Weighted clusters for the spin-1/2 XY model on the stacked star lattice, J = (1, 1, 1), Δ = 0

Spins 1/2 sit on the infinite stacked star lattice (identical layers directly above each other). Its 3D cell has six sites (A1 to A6), and A6(0,−1,0) is A6 shifted by (0,−1,0) cells. Each cell's 15 bonds form three symmetry classes:
class 1, J₁ = 1: A1–A2, A1–A3, A2–A3, A4–A5, A4–A6, A5–A6 (in a layer, making triangles)
class 2, J₂ = 1: A1–A6(0,−1,0), A2–A4, A3–A5(−1,0,0) (in a layer, making dimers)
class 3, J₃ = 1: A1–A1(0,0,1), A2–A2(0,0,1), A3–A3(0,0,1), A4–A4(0,0,1), A5–A5(0,0,1), A6–A6(0,0,1) (between layers, making chains)
H = Σ J (SˣᵢSˣⱼ + SʸᵢSʸⱼ + Δ SᶻᵢSᶻⱼ) counts each bond once, with Δ = 0 and ħ = 1. Bound the ground-state energy per site, e.

Bounds are rounded outwards (lower ones down, upper ones up). Unless stated otherwise, gaps and percentages come from the printed numbers.

Let t₁, t₂, t₃ be the means of ⟨SˣSˣ + SʸSʸ⟩ over each class and z₁, z₂, z₃ those of ⟨SᶻSᶻ⟩ over each class. Then e = t₁ + 0.5 t₂ + t₃. One bond splits by its total Sᶻ, with levels −0.5, 0.5, 0. Term by term, e ≥ −(5/2) × 0.5 = −1.2500.

Any state bounds e from above. These repeat a unit along the given cell vectors, perhaps with commuting or disjoint gates on top, so that interval arithmetic can evaluate them on the infinite lattice.
optimized unit | repeated by | e ≤
twelve unentangled spins | (1,0,0) (0,1,0) (0,0,2) | −0.5 + 10⁻⁶
twelve spins with 30 commuting gates exp(−iθSᶻSᶻ), one a bond, in local axes | (1,0,0) (0,1,0) (0,0,2) | −0.5345
two 12-site clusters | (1,0,0) (0,1,2) (0,0,4) | −0.5223
two 12-site clusters joined by six 4-site gates | (1,0,0) (0,1,2) (0,0,4) | −0.5387

For Anderson's cluster bound, spread one cell's total couplings, 6 for t₁, 3 for t₂, 6 for t₃, 0 for z₁, 0 for z₂ and 0 for z₃, over the matching terms in a cluster, to make an operator W. Averaged over its symmetry copies, ⟨W⟩ = 6e in the ground state, so e ≥ λ/6 for its lowest eigenvalue λ. The weights can be tuned, and other terms added with weights that cancel over equivalent places, since neither changes that average. These are five of 38 clusters tried with tuned weights, each the best trade-off of bound and simplicity in its size range, except IV, picked as a weaker contrast:
I, a class-1 bond with five of its seven neighbours: A1, A2, A3, A6(0,−1,0), A2(0,0,1), A2(0,0,−1), A4
II, a class-2 bond with seven of its eight neighbours: A1, A6(0,−1,0), A1(0,0,1), A1(0,0,−1), A6(0,−1,1), A6(0,−1,−1), A2, A3, A4(0,−1,0)
III, a class-3 bond with its eight neighbours and two further sites: A1, A1(0,0,1), A6(0,−1,0), A6(0,−1,1), A1(0,0,−1), A1(0,0,2), A6(0,−1,−1), A6(0,−1,2), A2, A3, A2(0,0,1), A3(0,0,1)
IV, a square with six of its ten neighbours and two further sites: A1, A2, A2(0,0,1), A1(0,0,1), A3, A3(0,0,1), A5(−1,0,0), A5(−1,0,1), A4, A4(0,0,1), A6(0,−1,0), A6(0,−1,1)
V, a class-3 bond with its eight neighbours and four further sites: A1, A1(0,0,1), A6(0,−1,0), A6(0,−1,1), A1(0,0,−1), A1(0,0,2), A6(0,−1,−1), A6(0,−1,2), A1(0,0,−2), A1(0,0,3), A2, A3, A2(0,0,1), A3(0,0,1)

The table has certified lower bounds on e, with the number of free weights in brackets. The gap is from a row's best bound to the best trial state's energy, relative to that energy's magnitude, 0.5387.
cluster | sites | bonds by class | equal weights | tuned weights | added pair terms | added four-site terms | gap | seconds
I | 7 | 3+2+2 | −0.6480 | −0.6063 (6) | −0.6039 (14) | −0.6017 (70) | 12% | 0.5
II | 9 | 4+3+4 | −0.6612 | −0.5858 (10) | −0.5828 (26) | not run | 8.2% | 0.8
III | 12 | 6+4+8 | −0.6210 | −0.5729 (12) | −0.5689 (28) | not run | 5.6% | 4
IV | 12 | 6+6+6 | −0.6566 | −0.6381 (2) | none free | −0.6381 (3) | 18% | 2
V | 14 | 6+4+10 | −0.6079 | −0.5699 (14) | −0.5656 (42) | not run | 5.0% | 21
On V, tuned weights close 55% of the gap from −0.6079 and added pair terms 6.2%. The 9 sites of II beat the 12 of IV by 0.0553.

Number the sites of III from 1 to 12. Each row's terms share its weight evenly.
for | terms | equal weight | mean in a ground state of that W | tuned weight
t₁ | 1–9, 1–10, 2–11, 2–12 | 4 | −0.097 | 4.145
t₁ | 9–10, 11–12 | 2 | −0.224 | 1.855
t₂ | 1–3, 2–4 | 1.5 | −0.297 | 3.35
t₂ | 5–7, 6–8 | 1.5 | −0.369 | −0.35
t₃ | 1–2 | 0.75 | −0.267 | 3.516
t₃ | 1–5, 2–6 | 1.5 | −0.293 | 1.103
t₃ | 3–4 | 0.75 | −0.278 | −0.045
t₃ | 3–7, 4–8 | 1.5 | −0.307 | 1.371
t₃ | 9–11, 10–12 | 1.5 | −0.390 | 0.055
z₁ | 1–9, 1–10, 2–11, 2–12 | 0 | −0.022 | 0.876
z₁ | 9–10, 11–12 | 0 | −0.082 | −0.876
z₂ | 1–3, 2–4 | 0 | −0.069 | −0.561
z₂ | 5–7, 6–8 | 0 | −0.131 | 0.561
z₃ | 1–2 | 0 | −0.052 | −1.583
z₃ | 1–5, 2–6 | 0 | −0.074 | 1.547
z₃ | 3–4 | 0 | −0.063 | 0.973
z₃ | 3–7, 4–8 | 0 | −0.084 | −0.747
z₃ | 9–11, 10–12 | 0 | −0.156 | −0.19
Equal weights let t₁ be −0.224 on 9–10 but −0.097 on the equivalent 1–9. Tuning gives these two terms the weights 0.93 and 1.0, and both means become −0.136 in a mixture of the tuned W's lowest states. For total Sᶻ = 0, 1, 2, 3, 4, W's lowest levels are −3.4375, −3.4351, −3.4103, −3.2787, −2.9683, and no other sector goes below the least of them. With these rounded weights, interval Cholesky factorization proves W ≥ −3.4375, so e ≥ −0.5730. The table's −0.5729 comes from a separate certificate, with the weights tuned to seven decimals.

That optimum still tells apart operators that the lattice makes equivalent. Added terms equalize the sets (a), (b) and (c) in turn, each the best of up to four tried, using six of the 16 further free weights.
set | added terms | mean just before its turn | weight
(a) | SˣSˣ + SʸSʸ on 1–4, 2–3 | 0.245 | 0.48
(a) | SˣSˣ + SʸSʸ on 1–7, 2–8 | 0.232 | −0.82
(a) | SˣSˣ + SʸSʸ on 3–5, 4–6 | 0.253 | 0.34
(b) | SˣSˣ + SʸSʸ on 1–11, 1–12, 2–9, 2–10 | 0.122 | −0.44
(b) | SˣSˣ + SʸSʸ on 5–9, 5–10, 6–11, 6–12 | 0.127 | 1.1
(b) | SˣSˣ + SʸSʸ on 9–12, 10–11 | 0.109 | −0.66
(c) | Sᶻ₁Sᶻ₁₁, Sᶻ₁Sᶻ₁₂, Sᶻ₂Sᶻ₉, Sᶻ₂Sᶻ₁₀ | −0.002 | 0.12
(c) | Sᶻ₅Sᶻ₉, Sᶻ₅Sᶻ₁₀, Sᶻ₆Sᶻ₁₁, Sᶻ₆Sᶻ₁₂ | 0.003 | 0.27
(c) | Sᶻ₉Sᶻ₁₂, Sᶻ₁₀Sᶻ₁₁ | −0.029 | −0.39
The 18 earlier weights are now 4.74, 1.26, 3.05, −0.05, 3.67, 2.32, 0.58, −0.25, −0.32, 0.65, −0.65, −0.21, 0.21, −1.27, 0.5, −0.25, 0.86, 0.16. With this rounding, W ≥ −3.4215, so e ≥ −0.5703, a gain of 0.0027. With unrounded weights, the three steps bring 45.8%, 16.7% and 37.5% of the gain. The table's −0.5689 comes from a separate certificate, with all 28 free weights tuned to seven decimals.

The best lower bound is the table's entry for V with added pair terms, whose certificate isn't printed. So −0.5656 ≤ e ≤ −0.5387, which is 0.0387 to 0.0656 below the unentangled state's −0.5.
uncertified mean | optimum of cluster V | best trial state | difference × coefficient in e
t₁ | −0.1338 | −0.1250 | 0.0088
t₂ | −0.2918 | −0.2739 | 0.0090
t₃ | −0.2859 | −0.2768 | 0.0091
z₁ | −0.0246 | −0.0180 | 0.0000
z₂ | −0.0550 | −0.0414 | 0.0000
z₃ | −0.0539 | −0.0428 | 0.0000
The last column adds up to 0.0269, which is cluster V's gap.

Retuning cluster III, without added terms, at other values of Δ gives these bounds, beside some of its uncertified means:
Δ | e ≥ | z₁ | z₂ | z₃
−0.6 | −0.5179 | 0.003 | −0.04 | −0.04
−0.4 | −0.5326 | −0.02 | −0.04 | −0.05
−0.2 | −0.5511 | −0.02 | −0.05 | −0.05
0.2 | −0.5986 | −0.04 | −0.07 | −0.07
0.4 | −0.6288 | −0.04 | −0.08 | −0.08
0.8 | −0.7067 | −0.06 | −0.11 | −0.11
Used as a trial state at another Δ, the original ground state has energy e + (z₁ + 0.5 z₂ + z₃)(Δ), which can't be below that row's bound. Since e ≤ −0.5387, Δ = 0.8 gives z₁ + 0.5 z₂ + z₃ ≥ (−0.7067 + 0.5387)/0.8 ≥ −0.210 and Δ = −0.6 gives z₁ + 0.5 z₂ + z₃ ≤ (−0.5179 + 0.5387)/(−0.6) ≤ −0.034.